Sturmian bounds for He₂H₁₆¹⁹⁺ as a staggered octagonal dumbbell

Nucleus 1 (charge 2) is at (0,0,0.4); nucleus 2 (charge 2) is at (0,0,−0.4); nuclei 3–10 (charge 1) are at height z = 0.8, 1.04 from the z axis, at azimuths 0°, 45°, …, 315°; nuclei 11–18 (charge 1) are at height z = −0.8, 1.04 from the z axis, at azimuths 22.5°, 67.5°, …, 337.5°. They are held fixed. An electron in ℝ³, at distances r₁, …, r₁₈ from them, has H = −½Δ − 2/r₁ − 2/r₂ − 1/r₃ − … − 1/r₁₈ in atomic units. We enclose its ground energy E.

Bounds are rounded outwards (lower ones down, upper ones up), and the ratios Mv/v up for E's lower bound and down for its upper one. Gaps and percentages of −E come from the printed bounds.

The point group D₈d makes the sites within {1,2} and {3–18} equivalent. The table gives the distances Rᵢⱼ, the potential of the other charges Zⱼ, and ⟨H⟩ (rounded up) in each nucleus's own 1s orbital. Distances, overlaps and matrices are shown rounded, but used unrounded.
site | to 1,2 | to 3–18 | Σ Zⱼ/Rᵢⱼ | 1s energy
1 | 0.8 | 1.11 (×8), 1.59 (×8) | 14.7 | −16.1
3 | 1.11, 1.59 | 0.796 (×2), 1.47 (×2), 1.65 (×2), 1.92 (×2), 1.97 (×2), 2.08, 2.36 (×2), 2.59 (×2) | 12.3 | −10.8
Site 1 gives E ≤ −16.1, and merging all 20 units of charge gives E ≥ −200.

In the inner product of −½Δ + k²/2, k/rᵢ = Σₙ Pᵢₙ/n, where Pᵢₙ projects on the n² Sturmians of shell n about site i (hydrogen orbitals, all with exponent k). So H ≥ −k²/2 exactly when K = Σ ZᵢPᵢₙ/n is at most k (Birman–Schwinger). Past shell N, replacing 1/n by 1/(N+1) raises K and gives a lower bound on E, while replacing it by 0 gives an upper bound. As Σₙ Pᵢₙ = 1, either leaves a finite matrix.

For N = 1, K ≤ 10 + ½Σ ZᵢPᵢ₁, and that sum's nonzero eigenvalues are those of Mᵢⱼ = S(Rᵢⱼ)Zⱼ, with the overlap S(R) = (1+kR)e^(−kR). For a positive v, the top one lies between the least and greatest (Mv)ᵢ/vᵢ (Collatz–Wielandt). At k = 11.2, S(0.796) = 0.0013, S(0.8) = 0.0013 and the rest are under 0.0005. With v = 1 the greatest ratio is 2.003. So K ≤ 10 + 2.003/2 ≤ 11.2, and E ≥ −62.72.
For the upper bound, K ≥ Σ ZᵢPᵢ₁. At k = 3, S(0.796) = 0.311, S(0.8) = 0.308, S(1.11) = 0.153, S(1.47) = 0.066, S(1.59) = 0.049, S(1.65) = 0.042, S(1.92) = 0.021, S(1.97) = 0.019, S(2.08) = 0.014, S(2.36) = 0.0069 and S(2.59) = 0.0037. Here are M, with its columns summed over equivalent sites, and a v:
M | 1,2 | 3–18 | v | Mv/v
1 | 2.617 | 1.621 | 3 | 3.157
3 | 0.405 | 1.952 | 1 | 3.168
So K reaches 3.157 ≥ 3, and E ≤ −4.5.

More shells, with k tuned, give these bounds in interval arithmetic. Only functions invariant under D₈d are needed, as the ground state is positive.
N | functions | tail 20/(N+1) | lower | upper | gap/(−E) | time
1 | 2 | 10 | −60.6 | −4.7 | 328% | 20 ms
2 | 7 | 20/3 | −32.2 | −7.5 | 145% | 20 ms
3 | 16 | 5 | −22.0 | −10.4 | 68% | 20 ms
4 | 30 | 4 | −18.4 | −13.1 | 31% | 20 ms
6 | 77 | 20/7 | −17.21 | −16.50 | 4.2% | 20 ms
8 | 156 | 20/9 | −17.11 | −16.96 | 0.88% | 50 ms
12 | 452 | 20/13 | −17.069 | −17.031 | 0.22% | 0.3 s
16 | 988 | 20/17 | −17.061 | −17.045 | 0.094% | 1.3 s
20 | 1838 | 20/21 | −17.0584 | −17.0505 | 0.046% | 5.5 s
From N = 12 to 20 the gap falls like N^−3.1. The upper bound passes site 1's −16.1 by N = 6. An uncertified Ritz calculation in 594 Gaussians gives −17.0545.

A cut only misprices the weight beyond it. Here, uncertified, are the N = 20 trial state's weights ⟨Pᵢₙ⟩ in percent, the Gaussians' ⟨1/rᵢ⟩ = −∂E/∂Zᵢ, and the same derivative of the N = 2 lower bound.
site | n=1 | 2 | 3 | 4 | 5 | 6 | 7 | n>7 | ⟨1/rᵢ⟩ | at N=2
1 | 28.7 | 33.5 | 23.9 | 11.1 | 2.1 | 0.1 | 0.2 | 0.4 | 1.94 | 5.31
3 | 0.4 | 2.6 | 10.6 | 25.0 | 31.6 | 20.0 | 6.1 | 3.7 | 0.763 | 2.64
So ⟨−½Δ⟩ ≈ −17.05 + 4×1.94 + 16×0.763 ≈ 2.9. Cutting only some sites from 12 shells to 2 drops the lower bound from −17.07 to −29.90 for {3–18} (75% of −E) and −17.29 for {1,2} (1.3%).

Changing the charge of {3–18}, at N = 12:
charge | E
0.25 | [−7.914, −7.894]
0.5 | [−10.964, −10.936]
0.75 | [−14.016, −13.982]
1 | [−17.069, −17.031]
1.25 | [−20.125, −20.082]
1.5 | [−23.183, −23.135]
E is concave in it, with slope −16⟨1/r₃⟩. So the chords from 1 to 0.25 and 1.5 prove 0.75 ≤ ⟨1/r₃⟩ ≤ 0.769.